Testing nine moments of two boson modes

The a are boson annihilation operators. Does any state have these means?
  (a) ⟨a₂²⟩ = −0.1, ⟨a₂³⟩ = −0.2, ⟨a₁²a₂⟩ = 0.3, ⟨a₂†a₂⟩ = 1.06, ⟨a₂†a₁²⟩ = 0.04, ⟨a₂†a₂²⟩ = −0.16, ⟨a₁†²a₁²⟩ = 0.46, ⟨a₂†²a₁²⟩ = 0.26, ⟨a₂†²a₂²⟩ = 0.16
  (b) ⟨a₂²⟩ = 0.58, ⟨a₂³⟩ = 0.5, ⟨a₁²a₂⟩ = 0, ⟨a₂†a₂⟩ = 1.34, ⟨a₂†a₁²⟩ = 0.3, ⟨a₂†a₂²⟩ = −0.3, ⟨a₁†²a₁²⟩ = 0.1, ⟨a₂†²a₁²⟩ = 0.1, ⟨a₂†²a₂²⟩ = 1.12
  (c) ⟨a₂²⟩ = 0.2, ⟨a₂³⟩ = −0.1, ⟨a₁²a₂⟩ = 0, ⟨a₂†a₂⟩ = 0.5, ⟨a₂†a₁²⟩ = −0.1, ⟨a₂†a₂²⟩ = −0.3, ⟨a₁†²a₁²⟩ = 0.5, ⟨a₂†²a₁²⟩ = 0.2, ⟨a₂†²a₂²⟩ = 0.2
  (d) ⟨a₂²⟩ = 0, ⟨a₂³⟩ = 0, ⟨a₁²a₂⟩ = 0, ⟨a₂†a₂⟩ = 0.6, ⟨a₂†a₁²⟩ = −0.2, ⟨a₂†a₂²⟩ = 0.2, ⟨a₁†²a₁²⟩ = 0.4, ⟨a₂†²a₁²⟩ = −0.4, ⟨a₂†²a₂²⟩ = 0.4

(a) For A = x₁·a₂† + x₂·a₂ + x₃·a₁² + x₄·a₂² with real x, every state has ⟨A†A⟩ = xᵀMx ≥ 0. Here Mᵢⱼ is the real part of ⟨Oᵢ†Oⱼ⟩, for the operators O in A. The given means are real, so the adjoint of each operator has the same mean:
  M₁₁ = 1 + ⟨a₂†a₂⟩; M₁₂ = ⟨a₂²⟩; M₁₃ = ⟨a₁²a₂⟩; M₁₄ = ⟨a₂³⟩
  M₂₂ = ⟨a₂†a₂⟩; M₂₃ = ⟨a₂†a₁²⟩; M₂₄ = ⟨a₂†a₂²⟩
  M₃₃ = ⟨a₁†²a₁²⟩; M₃₄ = ⟨a₂†²a₁²⟩
  M₄₄ = ⟨a₂†²a₂²⟩
With the given numbers, M = [[2.06, −0.1, 0.3, −0.2], [−0.1, 1.06, 0.04, −0.16], [0.3, 0.04, 0.46, 0.26], [−0.2, −0.16, 0.26, 0.16]]. No principal 2 × 2 minor is negative. Completing squares,
  50xᵀMx = (1/8)(−10x₁ − 8x₂ + 13x₃ + 8x₄)² + 5(−x₁ + 3x₂ + x₃)² + (1/1368)(342x₁ + 145x₃)² − (6325/342)x₃².

The squared forms are independent, so a negative coefficient makes xᵀMx negative for some x, and no state has these means. For example, A = a₂ + a₂† − 2a₁² + 3a₂² demands 1 + 2⟨a₂²⟩ + 2⟨a₂†a₂⟩ − 4⟨a₁²a₂⟩ − 4⟨a₂†a₁²⟩ + 6⟨a₂³⟩ + 6⟨a₂†a₂²⟩ − 12⟨a₂†²a₁²⟩ + 4⟨a₁†²a₁²⟩ + 9⟨a₂†²a₂²⟩ ≥ 0, but 1 + 2·(−0.1) + 2·1.06 − 4·0.3 − 4·0.04 + 6·(−0.2) + 6·(−0.16) − 12·0.26 + 4·0.46 + 9·0.16 = −0.44.

(b) With the given numbers, M = [[2.34, 0.58, 0, 0.5], [0.58, 1.34, 0.3, −0.3], [0, 0.3, 0.1, 0.1], [0.5, −0.3, 0.1, 1.12]]. Completing squares,
  50xᵀMx = 5(3x₂ + x₃ + x₄)² + (1/22)(29x₁ + 22x₂ − 30x₄)² + (1/1221)(710x₁ + 111x₄)² − (74167/222)x₁².

No state has these means: A = −2a₂ + a₂† + 5a₁² − a₂² demands 1 − 4⟨a₂²⟩ + 5⟨a₂†a₂⟩ + 10⟨a₁²a₂⟩ − 20⟨a₂†a₁²⟩ − 2⟨a₂³⟩ + 4⟨a₂†a₂²⟩ − 10⟨a₂†²a₁²⟩ + 25⟨a₁†²a₁²⟩ + ⟨a₂†²a₂²⟩ ≥ 0, but 1 − 4·0.58 + 5·1.34 − 20·0.3 − 2·0.5 + 4·(−0.3) − 10·0.1 + 25·0.1 + 1.12 = −0.2.

(c) With the given numbers, M = [[1.5, 0.2, 0, −0.1], [0.2, 0.5, −0.1, −0.3], [0, −0.1, 0.5, 0.2], [−0.1, −0.3, 0.2, 0.2]]. Completing squares,
  10xᵀMx = (1/5)(−x₂ + 5x₃ + 2x₄)² + (1/30)(−5x₁ − 13x₂ + 6x₄)² + (1/510)(85x₁ − x₂)² − (71/85)x₂².

No state has these means: A = 2a₂ − a₁² + 3a₂² demands 4⟨a₂†a₂⟩ − 4⟨a₂†a₁²⟩ + 12⟨a₂†a₂²⟩ − 6⟨a₂†²a₁²⟩ + ⟨a₁†²a₁²⟩ + 9⟨a₂†²a₂²⟩ ≥ 0, but 4·0.5 − 4·(−0.1) + 12·(−0.3) − 6·0.2 + 0.5 + 9·0.2 = −0.1.

(d) With the given numbers, M = [[1.6, 0, 0, 0], [0, 0.6, −0.2, 0.2], [0, −0.2, 0.4, −0.4], [0, 0.2, −0.4, 0.4]]. Completing squares,
  5xᵀMx = 8x₁² + (1/2)(−x₂ + 2x₃ − 2x₄)² + (5/2)x₂².

No square has a negative coefficient, which proves nothing by itself. But the means are those of (2a₁† + a₂† − a₁†a₂† − a₁†² + a₂†²)|0⟩, of squared norm 10.